Going beyond T2′ by ruling out fractions of an electron

Example 1: ammonia oxide with its N–O bond stretched to 3.30 Å, in 3-21G

Ammonia oxide (H₃NO, SMILES [NH3+][O-]), with its N–O bond stretched from 1.35 to 3.30 Å. Its nuclei are fixed at these points, in Å:
N 0 1.404 0
O 0 −1.896 0
H3 0.486 1.782 0.841
H4 −0.971 1.782 0
H5 0.486 1.782 −0.841
We keep 14 electrons in 22 localized RHF/3-21G orbitals, and freeze 4 core electrons. They are 7 filled, 4 empty valence and 11 outer.

H is the Hamiltonian in these orbitals, defined by its integrals rounded to doubles, and E₀ is its lowest singlet energy, in this finite basis and not the continuum. Energies are in millihartree, measured from the Hartree–Fock energy, rounded to −130.14018 hartree. Hartree–Fock means the solution that our iterations reach, which need not be the lowest. Bounds are proved, rounding errors included, and other numbers are only computed. The bounds are rounded outwards, and the windows between them come from the printed numbers, as do percentages. A solve can stop short of its optimum, usually by under 0.1 millihartree, so two solves of the same program can differ slightly.

A lower bound L comes from a semidefinite program that writes H − L as a sum of squares, plus terms that vanish at this electron number and spin. The P, Q and G conditions supply the squares O†O in which O is a sum of terms a_p a_q (P), of terms a†_p a†_q (Q), or of terms a†_p a_q and a constant (G). The T2′ condition supplies (C + u)†(C + u) + (C + v)(C + v)†, whose three-body parts cancel. Here C is a sum of cubic terms a†_p a_q a_r, and u and v are sums of single annihilators. We use the doublet part of T2′, in which C has spin ½ and is a sum of terms E_pq a_r, where E_pq = a†_p↑ a_q↑ + a†_p↓ a_q↓. The dual program minimizes the energy over one- and two-electron density matrices that give the vanishing terms a zero mean and no allowed square a negative one. No real state need have these relaxed density matrices.

An upper bound comes from a trial state, for which we try two or more choices of orbitals and starting point, suggested by a rough solve with T2′, and keep the most promising. Apart from the bound, we compute the state's second-order perturbation correction, from a random sample of its terms if there are too many to sum. After the rough solve, each solve starts near the trial state's density matrices or from an earlier solution, so a relaxed value that hardly affects the lower bound can stay too close to the trial state's.

A selected-CI trial state of about 1 million determinants in localized orbitals gives E₀ ≤ −227.0, and second-order perturbation theory would lower its energy by 0.08. P, Q and G give E₀ ≥ −278.5, so the window between the bounds is 51.5 wide. Adding T2′ gives E₀ ≥ −232.4, a window of 5.4. The rest of T2′, and the T1 condition, whose C is a sum of terms a_p a_q a_r, would together add 2.8.

To see what the relaxed density matrices of T2′ still get wrong, we recombine the orbitals into orthonormal ones that each lie on one atom. An arrow gives the neighbour that a hybrid points to. Outer orbitals lie beyond the valence shells.
number | orbital | occupation in the trial state | relaxed
1 | sp(N) | 1.98 | 1.90
2 | sp(N→H3) | 1.18 | 1.19
3 | s(H3) | 0.81 | 0.80
4 | sp(N→H4) | 1.18 | 1.19
5 | s(H4) | 0.81 | 0.80
6 | sp(N→H5) | 1.18 | 1.19
7 | s(H5) | 0.81 | 0.80
8 | s(O) | 1.99 | 1.99
9 | px(O) | 1.70 | 1.67
10 | pz(O) | 1.70 | 1.68
11 | py(O) | 0.59 | 0.72
12–15 | outer(N) | 0.02 | 0.02
16–19 | outer(O) | 0.03 | 0.03
20 | outer(H3) | 0.00 | 0.00
21 | outer(H4) | 0.00 | 0.00
22 | outer(H5) | 0.00 | 0.00

The number N_A of electrons in any set A of these orbitals has integer eigenvalues, so (N_A − k)(N_A − k − 1) ≥ 0 for every integer k. If N_A has the mean k + f, with 0 ≤ f < 1, this says that its variance is at least f(1 − f). That is a condition on the two-electron density matrix, but P, Q, G and T2′ don't always imply it. Where it fails, we let X be the sum of the most violated of these operators, and bound H − μX, which lies below H for μ ≥ 0. The bound is concave in μ, and its slope is minus the relaxed mean of X. So the first slope limits the gain, and the best μ is where that mean changes sign. We round the largest possible gains up.

Each of up to four rounds tests one or more sets that hold all the orbitals of an atom or a fragment. Later rounds skip those that were far from violated, but always keep the tightest. Each round also runs a local search over all sets from 300 random starts, but we list and use the set that this finds only if it is violated by at least 0.01, and by 15% more than the others. We start at the μ whose largest possible gain is about 45% of the distance from the bound to the trial energy with its second-order correction, and choose up to five more from the results so far and the distance that is left.

Round 1.
set | mean and variance in the trial state | relaxed | relaxed variance − f(1 − f)
A1 = {8–11, 16–19}, on O | 6.003, 0.004 | 6.086, 0.006 | 0.006 − 0.086·0.914 = −0.073
A2 = {1, 2, 4, 6, 12–15}, on N | 5.553, 1.069 | 5.498, 1.070 | 1.070 − 0.498·0.502 = 0.820
Take X = (N_A1 − 6)(N_A1 − 7), whose relaxed mean is −0.073.
μ | largest possible gain | E₀ ≥ | gain | relaxed mean of N_A1 | of X
32 | 2.4 | −230.4 | 2.0 | 6.06 | −0.047
64 | 4.7 | −229.3 | 3.1 | 6.03 | −0.023
100 | 7.3 | −228.7 | 3.7 | 6.01 | −0.008
120 | 8.8 | −228.6 | 3.8 | 6.01 | −0.004
140 | 10.3 | −228.6 | 3.8 | 6.01 | −0.002
160 | 11.7 | −228.5 | 3.9 | 6.01 | −0.003
We keep μ = 160, which leaves a window of 1.5.

Round 2, keeping what we have subtracted so far.
set | mean and variance in the trial state | relaxed | relaxed variance − f(1 − f)
A1 | 6.003, 0.004 | 6.005, 0.003 | 0.003 − 0.005·0.995 = −0.002
Too little violation is left in these sets to be worth another round.

So the best try gives −228.5 ≤ E₀ ≤ −227.0, and these inequalities have closed 72% of the window that T2′ left.

Example 2: the anion H₂NO⁻ (SMILES [NH-]O) with its N–O bond stretched to 2.85 Å, in 6-31G

The definitions and methods carry over from above, with every symbol now referring to this example.

The anion H₂NO⁻ (SMILES [NH-]O), with its N–O bond stretched from 1.51 to 2.85 Å. Its nuclei are fixed at these points, in Å:
N 0.044 0.256 −1.489
O 0.091 −0.197 1.324
H3 −0.438 −0.609 −1.834
H4 −0.593 0.398 1.663
We keep 14 electrons in 20 localized RHF/6-31G orbitals, and freeze 4 core electrons. They are 7 filled, 3 empty valence and 10 outer.

Energies are in millihartree, measured from the Hartree–Fock energy, rounded to −130.16973 hartree.

A selected-CI trial state of about 1 million determinants in natural orbitals gives E₀ ≤ −260.3, and second-order perturbation theory would lower its energy by 0.63. P, Q and G give E₀ ≥ −341.6, so the window between the bounds is 81.3 wide. Adding T2′ gives E₀ ≥ −284.5, a window of 24.2. The rest of T2′, and the T1 condition, whose C is a sum of terms a_p a_q a_r, would together add 12.1.

To see what the relaxed density matrices of T2′ still get wrong, we recombine the orbitals into orthonormal ones that each lie on one atom.
number | orbital | occupation in the trial state | relaxed
1 | s(N) | 1.97 | 1.97
2 | p(N) | 1.94 | 1.77
3 | sp(N→H3) | 1.09 | 1.09
4 | s(H3) | 0.90 | 0.90
5 | s(O) | 1.98 | 1.97
6 | p(O) | 1.98 | 1.83
7 | p′(O) | 1.38 | 1.54
8 | sp(O→H4) | 1.25 | 1.25
9 | s(H4) | 0.74 | 0.76
10 | p′(N) | 0.65 | 0.77
11–14 | outer(N) | 0.05 | 0.06
15–18 | outer(O) | 0.06 | 0.07
19 | outer(H3) | 0.01 | 0.01
20 | outer(H4) | 0.00 | 0.01

Round 1.
set | mean and variance in the trial state | relaxed | relaxed variance − f(1 − f)
A1 = {1–4, 10–14, 19}, on N and H3 | 6.614, 0.246 | 6.567, 0.061 | 0.061 − 0.567·0.433 = −0.185
A2 = {1–3, 10–14}, on N | 5.703, 0.586 | 5.657, 0.450 | 0.450 − 0.657·0.343 = 0.225
A3 = {5–8, 15–18}, on O | 6.639, 0.575 | 6.660, 0.456 | 0.456 − 0.660·0.340 = 0.232
Take X = (N_A1 − 6)(N_A1 − 7), whose relaxed mean is −0.185.
μ | largest possible gain | E₀ ≥ | gain | relaxed mean of N_A1 | of X
57 | 10.6 | −275.3 | 9.2 | 6.59 | −0.136
110 | 20.4 | −269.6 | 14.9 | 6.61 | −0.075
200 | 37.0 | −266.9 | 17.6 | 6.64 | 0.016
160 | 29.6 | −267.0 | 17.5 | 6.63 | −0.024
180 | 33.3 | −266.9 | 17.6 | 6.64 | −0.001
We keep μ = 180, which leaves a window of 6.6.

Round 2, keeping what we have subtracted so far.
set | mean and variance in the trial state | relaxed | relaxed variance − f(1 − f)
A1 | 6.614, 0.246 | 6.637, 0.231 | 0.231 − 0.637·0.363 = 0.000
A2 | 5.703, 0.586 | 5.721, 0.572 | 0.572 − 0.721·0.279 = 0.371
A3 | 6.639, 0.575 | 6.617, 0.559 | 0.559 − 0.617·0.383 = 0.323
Too little violation is left in these sets to be worth another round.

So the best try gives −266.9 ≤ E₀ ≤ −260.3, and these inequalities have closed 73% of the window that T2′ left.

Example 3: CoNH₃⁺ with its Co–N bond stretched to 3.55 Å (singlet), in 6-31G

The definitions and methods carry over from above, with every symbol now referring to this example.

CoNH₃⁺, with its Co–N bond stretched from 2.00 to 3.55 Å. Its nuclei are fixed at these points, in Å:
Co 0 −0.99 0
N 0 2.56 0
H3 0.473 2.942 0.819
H4 0.473 2.942 −0.819
H5 −0.946 2.942 0
We keep 16 electrons in 32 localized RHF/6-31G orbitals, and freeze 20 core electrons. They are 8 filled, 5 empty valence and 19 outer.

Energies are in millihartree, measured from the Hartree–Fock energy, rounded to −1436.92566 hartree.

A selected-CI trial state of about 1 million determinants in localized orbitals gives E₀ ≤ −311.3, and second-order perturbation theory would lower its energy by 12.1. P, Q and G give E₀ ≥ −449.6, so the window between the bounds is 138.3 wide. Adding T2′ gives E₀ ≥ −359.6, a window of 48.3. The rest of T2′, and the T1 condition, whose C is a sum of terms a_p a_q a_r, would together add 7.7.

To see what the relaxed density matrices of T2′ still get wrong, we recombine the orbitals into orthonormal ones that each lie on one atom.
number | orbital | occupation in the trial state | relaxed
1 | dxz(Co) | 1.49 | 1.44
2 | dxy(Co) | 1.57 | 1.43
3 | dyz(Co) | 1.32 | 1.43
4 | d(Co) | 1.48 | 1.42
5 | sp(N) | 1.94 | 1.75
6 | sp(N→H3) | 1.23 | 1.24
7 | s(H3) | 0.76 | 0.75
8 | sp(N→H4) | 1.23 | 1.24
9 | s(H4) | 0.76 | 0.75
10 | sp(N→H5) | 1.23 | 1.24
11 | s(H5) | 0.76 | 0.75
12 | s(Co) | 0.70 | 0.97
13 | d′(Co) | 1.41 | 1.44
14–25 | outer(Co) | 0.07 | 0.09
26–29 | outer(N) | 0.03 | 0.03
30 | outer(H3) | 0.00 | 0.00
31 | outer(H4) | 0.00 | 0.00
32 | outer(H5) | 0.00 | 0.00

Round 1.
set | mean and variance in the trial state | relaxed | relaxed variance − f(1 − f)
A1 = {1–4, 12–25}, on Co | 8.040, 0.041 | 8.236, 0.052 | 0.052 − 0.236·0.764 = −0.128
A2 = {5, 6, 8, 10, 26–29}, on N | 5.661, 1.103 | 5.511, 1.101 | 1.101 − 0.511·0.489 = 0.851
Take X = (N_A1 − 8)(N_A1 − 9), whose relaxed mean is −0.128.
μ | largest possible gain | E₀ ≥ | gain | relaxed mean of N_A1 | of X
130 | 16.7 | −354.4 | 5.2 | 8.08 | 0.042
63 | 8.1 | −353.9 | 5.7 | 8.15 | −0.040
91 | 11.7 | −353.4 | 6.2 | 8.11 | 0.006
We keep μ = 91, which leaves a window of 42.1.

Round 2, keeping what we have subtracted so far.
set | mean and variance in the trial state | relaxed | relaxed variance − f(1 − f)
A1 | 8.040, 0.041 | 8.108, 0.102 | 0.102 − 0.108·0.892 = 0.006
A3 = {1–4, 13, 15, 17, 21–25}, found by a search | 7.319, 0.287 | 7.300, 0.107 | 0.107 − 0.300·0.700 = −0.103
Take X = (N_A3 − 7)(N_A3 − 8), whose relaxed mean is −0.103.
μ | largest possible gain | E₀ ≥ | gain | relaxed mean of N_A3 | of X
130 | 13.4 | −411.4 | −58.0 | 6.49 | 1.578
88 | 9.1 | −366.4 | −13.0 | 6.82 | 0.622
58 | 6.0 | −354.5 | −1.1 | 7.06 | 0.212
36 | 3.8 | −351.8 | 1.6 | 7.18 | 0.039
21 | 2.2 | −351.9 | 1.5 | 7.24 | −0.034
We keep μ = 36, which leaves a window of 40.5.

Round 3, keeping what we have subtracted so far.
set | mean and variance in the trial state | relaxed | relaxed variance − f(1 − f)
A1 | 8.040, 0.041 | 8.106, 0.087 | 0.087 − 0.106·0.894 = −0.008
Too little violation is left in these sets to be worth another round.

So the best try gives −351.8 ≤ E₀ ≤ −311.3, and these inequalities have closed 16% of the window that T2′ left.

Example 4: the cyanomethyl anion with its N–C2 bond stretched to 3.05 Å, in 6-31G

The definitions and methods carry over from above, with every symbol now referring to this example.

The cyanomethyl anion (C₂H₂N⁻, SMILES N#C[CH2-], with its heavy atoms numbered from the left), with its N–C2 bond stretched from 1.18 to 3.05 Å. Its nuclei are fixed at these points, in Å:
N −2.597 0.038 0
C2 0.452 −0.046 0
C3 1.797 0.055 0
H4 2.341 −0.163 −0.919
H5 2.341 −0.163 0.919
We keep 16 electrons in 28 localized RHF/6-31G orbitals, and freeze 6 core electrons. They are 8 filled, 6 empty valence and 14 outer.

Energies are in millihartree, measured from the Hartree–Fock energy, rounded to −130.88775 hartree.

A selected-CI trial state of about 1 million determinants in natural orbitals gives E₀ ≤ −337.5, and second-order perturbation theory would lower its energy by 6.8. P, Q and G give E₀ ≥ −487.5, so the window between the bounds is 150.0 wide. Adding T2′ gives E₀ ≥ −384.4, a window of 46.9. The rest of T2′, and the T1 condition, whose C is a sum of terms a_p a_q a_r, would together add 4.6.

To see what the relaxed density matrices of T2′ still get wrong, we recombine the orbitals into orthonormal ones that each lie on one atom.
number | orbital | occupation in the trial state | relaxed
1 | s(N) | 1.98 | 1.98
2 | p(N) | 0.99 | 1.41
3 | pz(N) | 1.92 | 1.25
4 | sp(C2) | 1.52 | 1.53
5 | sp(C2→C3) | 0.95 | 0.94
6 | sp(C3→C2) | 1.01 | 1.02
7 | p(C2) | 0.80 | 0.83
8 | p(C3) | 1.19 | 1.20
9 | sp(C3→H4) | 1.07 | 1.06
10 | s(H4) | 0.94 | 0.93
11 | sp(C3→H5) | 1.07 | 1.06
12 | s(H5) | 0.94 | 0.93
13 | p′(N) | 0.52 | 0.80
14 | pz(C2) | 0.97 | 0.91
15–18 | outer(N) | 0.06 | 0.06
19–22 | outer(C2) | 0.04 | 0.04
23–26 | outer(C3) | 0.02 | 0.03
27 | outer(H4) | 0.01 | 0.01
28 | outer(H5) | 0.01 | 0.01

Round 1.
set | mean and variance in the trial state | relaxed | relaxed variance − f(1 − f)
A1 = {1–3, 13, 15–18}, on N | 5.474, 0.257 | 5.491, 0.055 | 0.055 − 0.491·0.509 = −0.195
A2 = {4, 5, 7, 14, 19–22}, on C2 | 4.282, 0.870 | 4.252, 0.710 | 0.710 − 0.252·0.748 = 0.522
A3 = {6, 8, 9, 11, 23–26}, on C3 | 4.361, 1.344 | 4.374, 1.290 | 1.290 − 0.374·0.626 = 1.056
Take X = (N_A1 − 5)(N_A1 − 6), whose relaxed mean is −0.195.
μ | largest possible gain | E₀ ≥ | gain | relaxed mean of N_A1 | of X
92 | 18.0 | −369.0 | 15.4 | 5.49 | −0.124
180 | 35.1 | −364.1 | 20.3 | 5.49 | 0.019
140 | 27.3 | −364.8 | 19.6 | 5.49 | −0.049
We keep μ = 180, which leaves a window of 26.6.

Round 2, keeping what we have subtracted so far.
set | mean and variance in the trial state | relaxed | relaxed variance − f(1 − f)
A1 | 5.474, 0.257 | 5.485, 0.268 | 0.268 − 0.485·0.515 = 0.018
Too little violation is left in these sets to be worth another round.

So the best try gives −364.1 ≤ E₀ ≤ −337.5, and these inequalities have closed 43% of the window that T2′ left.

Example 5: the cation C₂H₄N⁺ (SMILES [CH+]=NC) with its C1–N bond stretched to 2.30 Å, in 6-31G

The definitions and methods carry over from above, with every symbol now referring to this example.

The cation C₂H₄N⁺ (SMILES [CH+]=NC, with its heavy atoms numbered from the left), with its C1–N bond stretched from 1.14 to 2.30 Å. Its nuclei are fixed at these points, in Å:
C1 0 2.133 0
N 0 −0.167 0
C3 0 −1.524 0
H4 0 3.196 0
H5 −0.515 −1.893 0.892
H6 −0.515 −1.893 −0.892
H7 1.031 −1.893 0
We keep 16 electrons in 32 localized RHF/6-31G orbitals, and freeze 6 core electrons. They are 8 filled, 8 empty valence and 16 outer.

Energies are in millihartree, measured from the Hartree–Fock energy, rounded to −131.44598 hartree.

A selected-CI trial state of about 1 million determinants in natural orbitals gives E₀ ≤ −637.3, and second-order perturbation theory would lower its energy by 10.8. P, Q and G give E₀ ≥ −815.5, so the window between the bounds is 178.2 wide. Adding T2′ gives E₀ ≥ −694.9, a window of 57.6. The rest of T2′, and the T1 condition, whose C is a sum of terms a_p a_q a_r, would together add 2.8.

To see what the relaxed density matrices of T2′ still get wrong, we recombine the orbitals into orthonormal ones that each lie on one atom.
number | orbital | occupation in the trial state | relaxed
1 | px(C1) | 0.09 | 0.59
2 | px(N) | 1.03 | 0.96
3 | pz(C1) | 0.95 | 0.60
4 | pz(N) | 1.03 | 0.96
5 | sp(C1) | 1.00 | 1.14
6 | py(N) | 1.27 | 1.23
7 | sp(C3) | 0.84 | 0.83
8 | s(C1) | 1.36 | 1.34
9 | s(H4) | 0.74 | 0.79
10 | s(N) | 1.73 | 1.70
11 | sp(C3→H5) | 1.13 | 1.13
12 | s(H5) | 0.83 | 0.80
13 | sp(C3→H6) | 1.13 | 1.13
14 | s(H6) | 0.83 | 0.80
15 | sp(C3→H7) | 1.13 | 1.13
16 | s(H7) | 0.83 | 0.80
17–20 | outer(C1) | 0.02 | 0.02
21–24 | outer(N) | 0.03 | 0.04
25–28 | outer(C3) | 0.01 | 0.02
29 | outer(H4) | 0.00 | 0.00
30 | outer(H5) | 0.00 | 0.00
31 | outer(H6) | 0.00 | 0.00
32 | outer(H7) | 0.00 | 0.00

Round 1.
set | mean and variance in the trial state | relaxed | relaxed variance − f(1 − f)
A1 = {1, 3, 5, 8, 9, 17–20, 29}, on C1 and H4 | 4.170, 0.174 | 4.485, 0.102 | 0.102 − 0.485·0.515 = −0.148
A2 = {1, 3, 5, 8, 17–20}, on C1 | 3.426, 0.541 | 3.695, 0.480 | 0.480 − 0.695·0.305 = 0.268
A3 = {2, 4, 6, 10, 21–24}, on N | 5.106, 0.649 | 4.880, 0.603 | 0.603 − 0.880·0.120 = 0.497
A4 = {7, 11, 13, 15, 25–28}, on C3 | 4.242, 1.472 | 4.242, 1.427 | 1.427 − 0.242·0.758 = 1.244
Take X = (N_A1 − 4)(N_A1 − 5), whose relaxed mean is −0.148.
μ | largest possible gain | E₀ ≥ | gain | relaxed mean of N_A1 | of X
140 | 20.8 | −682.8 | 12.1 | 4.56 | 0.035
93 | 13.8 | −684.1 | 10.8 | 4.50 | −0.072
120 | 17.8 | −682.8 | 12.1 | 4.53 | −0.017
We keep μ = 120, which leaves a window of 45.5.

Round 2 still finds a violation, but its first solve doesn't converge, so we stop.

So the best try gives −682.8 ≤ E₀ ≤ −637.3, and these inequalities have closed 21% of the window that T2′ left.

Example 6: the guanidinium ion with its N1–C, C–N3 and C–N4 bonds stretched to 3.35 Å, in STO-3G

The definitions and methods carry over from above, with every symbol now referring to this example.

The guanidinium ion (CH₆N₃⁺, SMILES NC(N)=[NH2+], with its heavy atoms numbered from the left), with its N1–C, C–N3 and C–N4 bonds stretched from 1.33 to 3.35 Å. Its nuclei are fixed at these points, in Å:
N1 0 0 3.35
C 0 0 0
N3 2.901 0 −1.675
N4 −2.901 0 −1.675
H5 −0.859 0 3.875
H6 0.859 0 3.875
H7 3.785 0 −1.193
H8 2.926 0 −2.682
H9 −3.785 0 −1.193
H10 −2.926 0 −2.682
We keep 24 electrons in 22 localized RHF/STO-3G orbitals, and freeze 8 core electrons. They are 12 filled and 10 empty valence.

Energies are in millihartree, measured from the Hartree–Fock energy, rounded to −200.65368 hartree.

A selected-CI trial state of about 1 million determinants in natural orbitals gives E₀ ≤ −925.9, and second-order perturbation theory would lower its energy by 1.6. P, Q and G give E₀ ≥ −1098.5, so the window between the bounds is 172.6 wide. Adding T2′ gives E₀ ≥ −1021.7, a window of 95.8. The rest of T2′, and the T1 condition, whose C is a sum of terms a_p a_q a_r, would together add 14.2.

To see what the relaxed density matrices of T2′ still get wrong, we recombine the orbitals into orthonormal ones that each lie on one atom.
number | orbital | occupation in the trial state | relaxed
1 | py(N1) | 1.00 | 0.93
2 | p(N1→C) | 1.68 | 1.61
3 | p(C→N1) | 0.11 | 0.47
4 | sp(N1→H5) | 1.30 | 1.31
5 | s(H5) | 0.84 | 0.81
6 | sp(N1→H6) | 1.30 | 1.31
7 | s(H6) | 0.84 | 0.81
8 | s(C) | 1.91 | 1.91
9 | px(C) | 0.10 | 0.48
10 | p(N3) | 1.68 | 1.60
11 | p(N4) | 1.69 | 1.60
12 | py(N3) | 1.00 | 0.93
13 | sp(N3→H7) | 1.30 | 1.31
14 | s(H7) | 0.84 | 0.81
15 | sp(N3→H8) | 1.30 | 1.31
16 | s(H8) | 0.84 | 0.81
17 | py(N4) | 1.00 | 0.93
18 | sp(N4→H9) | 1.30 | 1.31
19 | s(H9) | 0.84 | 0.81
20 | sp(N4→H10) | 1.30 | 1.31
21 | s(H10) | 0.84 | 0.81
22 | py(C) | 1.00 | 0.78

Round 1.
set | mean and variance in the trial state | relaxed | relaxed variance − f(1 − f)
A1 = {1, 2, 4–7}, on N1, H5 and H6 | 6.955, 0.044 | 6.787, 0.004 | 0.004 − 0.787·0.213 = −0.164
A2 = {3, 8, 9, 22}, on C | 3.115, 0.103 | 3.640, 0.008 | 0.008 − 0.640·0.360 = −0.222
A3 = {10, 12–16}, on N3, H7 and H8 | 6.963, 0.036 | 6.787, 0.005 | 0.005 − 0.787·0.213 = −0.163
A4 = {11, 17–21}, on N4, H9 and H10 | 6.967, 0.032 | 6.786, 0.006 | 0.006 − 0.786·0.214 = −0.162
A5 = {1, 2, 4, 6}, on N1 | 5.278, 0.776 | 5.159, 0.746 | 0.746 − 0.159·0.841 = 0.612
A6 = {10, 12, 13, 15}, on N3 | 5.284, 0.773 | 5.158, 0.747 | 0.747 − 0.158·0.842 = 0.614
A7 = {11, 17, 18, 20}, on N4 | 5.286, 0.771 | 5.158, 0.747 | 0.747 − 0.158·0.842 = 0.614
Take X = (N_A1 − 6)(N_A1 − 7) + (N_A2 − 3)(N_A2 − 4) + (N_A3 − 6)(N_A3 − 7) + (N_A4 − 6)(N_A4 − 7), whose relaxed mean is −0.711.
μ | largest possible gain | E₀ ≥ | gain | relaxed mean of N_A1, N_A2, N_A3, N_A4 | of X
60 | 42.7 | −979.9 | 41.8 | 6.80, 3.59, 6.80, 6.80 | −0.671
120 | 85.4 | −943.6 | 78.1 | 6.85, 3.45, 6.85, 6.85 | −0.485
150 | 106.7 | −934.3 | 87.4 | 6.92, 3.24, 6.92, 6.92 | −0.073
180 | 128.0 | −934.7 | 87.0 | 6.91, 3.27, 6.91, 6.91 | 0.158
170 | 120.9 | −934.0 | 87.7 | 6.93, 3.22, 6.93, 6.93 | 0.032
We keep μ = 170, which leaves a window of 8.1.

Round 2, keeping what we have subtracted so far.
set | mean and variance in the trial state | relaxed | relaxed variance − f(1 − f)
A1 | 6.955, 0.044 | 6.926, 0.068 | 0.068 − 0.926·0.074 = −0.001
A2 | 3.115, 0.103 | 3.219, 0.205 | 0.205 − 0.219·0.781 = 0.034
A3 | 6.963, 0.036 | 6.927, 0.067 | 0.067 − 0.927·0.073 = −0.001
A4 | 6.967, 0.032 | 6.927, 0.067 | 0.067 − 0.927·0.073 = −0.001
Too little violation is left in these sets to be worth another round.

So the best try gives −934.0 ≤ E₀ ≤ −925.9, and these inequalities have closed 92% of the window that T2′ left.